Partition function of an Ising antiferromagnet on a 2×5 patch of the triangular lattice

Spins σ = ±1 on sites a to j have H = −ΣJσσ′ over 17 bonds.
J = −1: ab, af, ag, bc, bg, bh, cd, ch, ci, de, di, dj, ej, fg, gh, hi, ij
Bound ln Z at kT = 1.

Bounds are rounded outwards (lower ones down, upper ones up), and the gaps between them come from the printed numbers.

As a trial state, keep only the tree ab, af, bc, cd, ej, fg, gh, hi, ij. Correlations multiply along it, with t = tanh(1) = 0.7616, so the other bonds' J⟨σσ⟩ are: ag via f, −t²; bg via af, t³; bh via afg, −t⁴; ch via bafg, t⁵; ci via bafgh, −t⁶; de via cbafghij, t⁹; di via cbafgh, t⁷; dj via cbafghi, −t⁸. Gibbs–Bogoliubov adds (−t² + t³ − t⁴ + t⁵ − t⁶ + t⁷ − t⁸ + t⁹)/T to 10 ln 2 + 9 ln cosh(1), so ln Z ≥ 10.543. Retuning the tree's correlations gives 10.629, with af moving most, to −0.65.

If a random tree contains each bond with probability ρ, then H is the mean of tree models with couplings J/ρ, and convexity bounds ln Z from above. With the two trees
ab, af, bc, bg, cd, ch, dj, ej, ij
ag, bh, ci, de, di, ej, fg, gh, hi
equally likely, ln Z ≤ 10 ln 2 + 8 ln cosh(2) + ln cosh(1) ≤ 17.966. Over all 2,584 spanning trees, ρ is the effective resistance: 17/38 on ch; about 0.45 on bh, ci, bg, di; 305/646 on ag, dj; about 0.55 on bc, hi; 179/323 on cd, gh; about 0.56 on ab, ij; about 0.62 on af, de, ej, fg. The unrounded values give 17.919.

Any n sites can hold Σρ ≤ n − 1, and within that limit the best ρ evens out |J|/ρ. The densest part is the whole graph, with Σ|J| = 17 for nine tree bonds. So ln Z ≤ 10 ln 2 + 9 ln cosh(17/9) ≤ 17.897, whatever the signs.

Splitting Z by the relative signs of some spins merges them into one, which feels the sum of their fields. Each line bounds one branch's ln Z with its own best ρ, after any constant ΣJσσ′/T among the merged spins.
c = h: field −2b − d − g − 2i; −1 + 9 ln 2 + 8 ln cosh(2) ≤ 15.839
c = −h: field −d + g; 1 + 9 ln 2 + 6 ln cosh(5/3) + 2 ln cosh(1) ≤ 14.158
c = h = b: field −a − d − 2g − 2i; −3 + 8 ln 2 + 7 ln cosh(2) ≤ 11.821
c = h = −b: field a − d − 2i; 1 + 8 ln 2 + 4 ln cosh(2) + 2 ln cosh(3/2) + ln cosh(1) ≤ 13.990
c = −h = b: field −a − d; 1 + 8 ln 2 + 3 ln cosh(5/3) + 2 ln cosh(3/2) + 2 ln cosh(1) ≤ 12.150
c = −h = −b: field a − d + 2g; 1 + 8 ln 2 + 3 ln cosh(2) + 3 ln cosh(5/3) + ln cosh(1) ≤ 13.980
c = h = b = i: field −a − 2d − 2g − j; −5 + 7 ln 2 + 6 ln cosh(2) ≤ 7.8021
c = h = b = −i: field −a − 2g + j; −1 + 7 ln 2 + 3 ln cosh(2) + 2 ln cosh(3/2) + ln cosh(1) ≤ 9.9717
c = h = −b = i: field a − 2d − j; −1 + 7 ln 2 + 3 ln cosh(2) + 2 ln cosh(3/2) + ln cosh(1) ≤ 9.9717
c = h = −b = −i: field a + j; 3 + 7 ln 2 + 4 ln cosh(3/2) + 2 ln cosh(1) ≤ 12.1414
c = −h = b = i: field −a − 2d − j; 1 + 7 ln 2 + 3 ln cosh(2) + 2 ln cosh(3/2) + ln cosh(1) ≤ 11.9717
c = −h = b = −i: field −a + j; 1 + 7 ln 2 + 4 ln cosh(3/2) + 2 ln cosh(1) ≤ 10.1414
c = −h = −b = i: field a − 2d + 2g − j; 1 + 7 ln 2 + 6 ln cosh(2) ≤ 13.8021
c = −h = −b = −i: field a + 2g + j; 1 + 7 ln 2 + 3 ln cosh(2) + 2 ln cosh(3/2) + ln cosh(1) ≤ 11.9717
The table sums Z over these branches and those of further splits, giving each its own retuned tree for the lower bound. The spins are picked greedily for the upper bound, in an untimed search. Gaps are relative to ln Z − 10 ln 2, which by enumeration is 4.366.
spins merged | ln Z ≥ | ln Z ≤ | gap | time
ch | 10.909 | 16.010 | 117% | 0.07 s
chb | 10.986 | 14.807 | 88% | 0.1 s
chbi | 11.057 | 14.261 | 73% | 0.2 s
chbid | 11.159 | 13.295 | 49% | 0.4 s
chbidg | 11.265 | 12.600 | 31% | 0.5 s
chbidga | 11.281 | 11.912 | 14% | 0.5 s

Of eight rings of 3 bonds, all are frustrated; of seven rings of 4 bonds, none is frustrated. Enumeration gives the levels −9 (×2), −7 (×38), −5 (×122), −3 (×196), … and ln Z = 11.297. Bethe's choice ρ = 1 gives 14.306, which the bounds already show to be too high. At other temperatures, without branching, ln Z is bounded as follows.
T | tree ≥ | exact | reweighted ≤
4 | 7.19 | 7.36 | 7.90
2 | 7.95 | 8.36 | 10.47
1/2 | 18.78 | 19.01 | 34.70
1/4 | 36.69 | 36.70 | 68.70